The monomer–dimer gas on the ruby lattice with two types of bond

The infinite ruby lattice has sites A to F in each cell (r₁,r₂). With a bare letter meaning cell 0, the bonds of type 1 are the translates of A–B, A–C, A–D(−1,0), A–E(0,−1), B–C, B–D, B–F(0,−1), C–E and C–F(−1,0); those of type 2 are the translates of D–E, D–F and E–F. Dimers cover bonds, no two sharing a site, with activity 2z on type 1 and z on type 2, where z = 1. Bound the pressure p = lim (ln Z)/N per site.

Bounds are rounded outwards (lower ones down, upper ones up). Gaps and percentages come from the printed numbers.

By Heilmann–Lieb the matching polynomial's roots are real, with squares x ≤ 4×6 = 24, as a path continues along bonds of total weight at most 6. So p is the mean of g(x) = ½ ln(1 + x), whose derivatives alternate in sign. By Godsil, ⟨xᵏ⟩ counts closed walks of length 2k on the tree of self-avoiding paths, each outward step weighted by its activity over z.

From A, B or C, the paths of 1, 2, … steps weigh 8, 40, 184, 928, 4512, and the closed walks of 2, 4, … steps 8, 8² + 2×2×6 + 2×2×4 = 104, 8³ + 2×8×40 + 2×2×6² + 2×2×4² + 184 = 1544, then 24424 and 401464.
From D, E or F, the paths of 1, 2, … steps weigh 6, 34, 184, 832, 3904, and the closed walks of 2, 4, … steps 6, 6² + 2×2×6 + 2×5 = 70, 6³ + 2×6×34 + 2×2×6² + 2×5² + 184 = 1002, then 15726 and 259210.
With two rings of 3 bonds per cell, of total weight 9, the mean first departs from that on the tree of all non-reversing paths at k = 3: 1282 − 6×9/6 = 1273.

For k = 0, 1, …, the moments mₖ = ⟨xᵏ⟩ begin 1, 7, 87, 1273, 20075, 330337, 5588275, 96416649. The means of (24 − x)xᵏ begin 17, 81, 815, 10477, 151463, 2339813.

A Gauss, Radau or Lobatto rule replaces the spectrum by a few weighted nodes with the same moments up to order K, fixing none, one or both ends of x's range as nodes. The others are the roots of a polynomial that is orthogonal under the weight which vanishes at those ends. The rule integrates a Hermite interpolant of g, whose remainder has one sign, so rules with a node at 0 give lower bounds and the others upper bounds.
K = 1: Lobatto gives (17/24) g(0) + (7/24) g(24), so p ≥ 0.469.
   Gauss gives g(7), so p ≤ 1.040.
K = 2: Radau gives (38/87) g(0) + (49/87) g(87/7), so p ≥ 0.731.
   Radau gives (289/327) g(81/17) + (38/327) g(24) ≈ 0.7741 + 0.1870, so p ≤ 0.962.
K = 3: Lobatto gives 0.3729 g(0) + 0.5776 g(815/81) + 0.04953 g(24) ≈ 0 + 0.6941 + 0.0797, so p ≥ 0.773.
   Gauss, from the roots of 19x² − 332x + 671, gives 0.63560 g(2.3324) + 0.3644 g(15.14) ≈ 0.383 + 0.507, so p ≤ 0.890.
K = 4: Radau, from the roots of 671x² − 14887x + 62998, gives 0.2725 g(0) + 0.46285 g(5.692) + 0.26466 g(16.49) ≈ 0 + 0.4399 + 0.3787, so p ≥ 0.818.
   Radau, from the roots of 3647x² − 56047x + 92206, gives 0.57716 g(1.874) + 0.40259 g(13.49) + 0.020249 g(24) ≈ 0.305 + 0.538 + 0.033, so p ≤ 0.876.
K = 5: Lobatto, from the roots of 46103x² − 932437x + 3418704, gives 0.2458 g(0) + 0.44293 g(4.8107) + 0.303093 g(15.4144) + 0.008218 g(24) ≈ 0 + 0.38971 + 0.42405 + 0.01323, so p ≥ 0.826.
   Gauss, from the roots of 8583x³ − 232843x² + 1547030x − 1498028, gives 0.4562 g(1.163) + 0.3406 g(8.681) + 0.2032 g(17.28) ≈ 0.176 + 0.387 + 0.295, so p ≤ 0.858.
K = 6: Radau, from the roots of 374507x³ − 12086307x² + 110245090x − 246240292, gives 0.20015 g(0) + 0.37898 g(3.314) + 0.26259 g(11.126) + 0.15828 g(17.83) ≈ 0 + 0.2770 + 0.3276 + 0.2323, so p ≥ 0.836.
   Radau, from the roots of 5041129x³ − 126286689x² + 747712070x − 615113804, gives 0.4192 g(0.9779) + 0.33795 g(7.5534) + 0.2394 g(16.52) + 0.003452 g(24) ≈ 0.1430 + 0.3627 + 0.3427 + 0.0056, so p ≤ 0.854.

Gaps are relative to the last row's midpoint, p ≈ 0.845, and some odd K are skipped.
K | p ≥ | p ≤ | gap/p
6 | 0.836 | 0.854 | 2.1%
7 | 0.8391 | 0.8487 | 1.1%
8 | 0.8422 | 0.8476 | 0.64%
10 | 0.8438 | 0.8457 | 0.22%
12 | 0.84435 | 0.84497 | 0.073%
13 | 0.84442 | 0.84480 | 0.045%
These rules and 13 exact moments took 0.3 s. The Mayer series begins 7/2 − 87/4 + 1273/6 − 20075/8 ≈ −2315, with growing terms. At K = 8, knowing only x ≤ 48 gives p ≤ 0.8482, and having no ceiling p ≤ 0.8487, which multiply the gap by 1.1 and 1.2.

The covered share of the sites is ρ = ⟨zx/(1 + zx)⟩. Its derivatives in x alternate too, and the rules without the top node are Padé approximants. These are the first few.
ρ ≤ 7z/(1 + 7z) = 0.8750
ρ ≥ 49z/(7 + 87z) ≥ 0.5212
ρ ≤ (133z + 671z²)/(19 + 332z + 671z²) ≤ 0.7867
ρ ≥ (4697z + 45832z²)/(671 + 14887z + 62998z²) ≥ 0.6432
ρ ≤ (60081z + 883180z² + 1498028z³)/(8583 + 232843z + 1547030z² + 1498028z³) ≤ 0.7429
K = 13 gives 0.7058 ≤ ρ ≤ 0.7082. The Bethe approximation, which ignores rings, gives p ≈ 0.84557, and that lies 0.091% of p above the upper bound.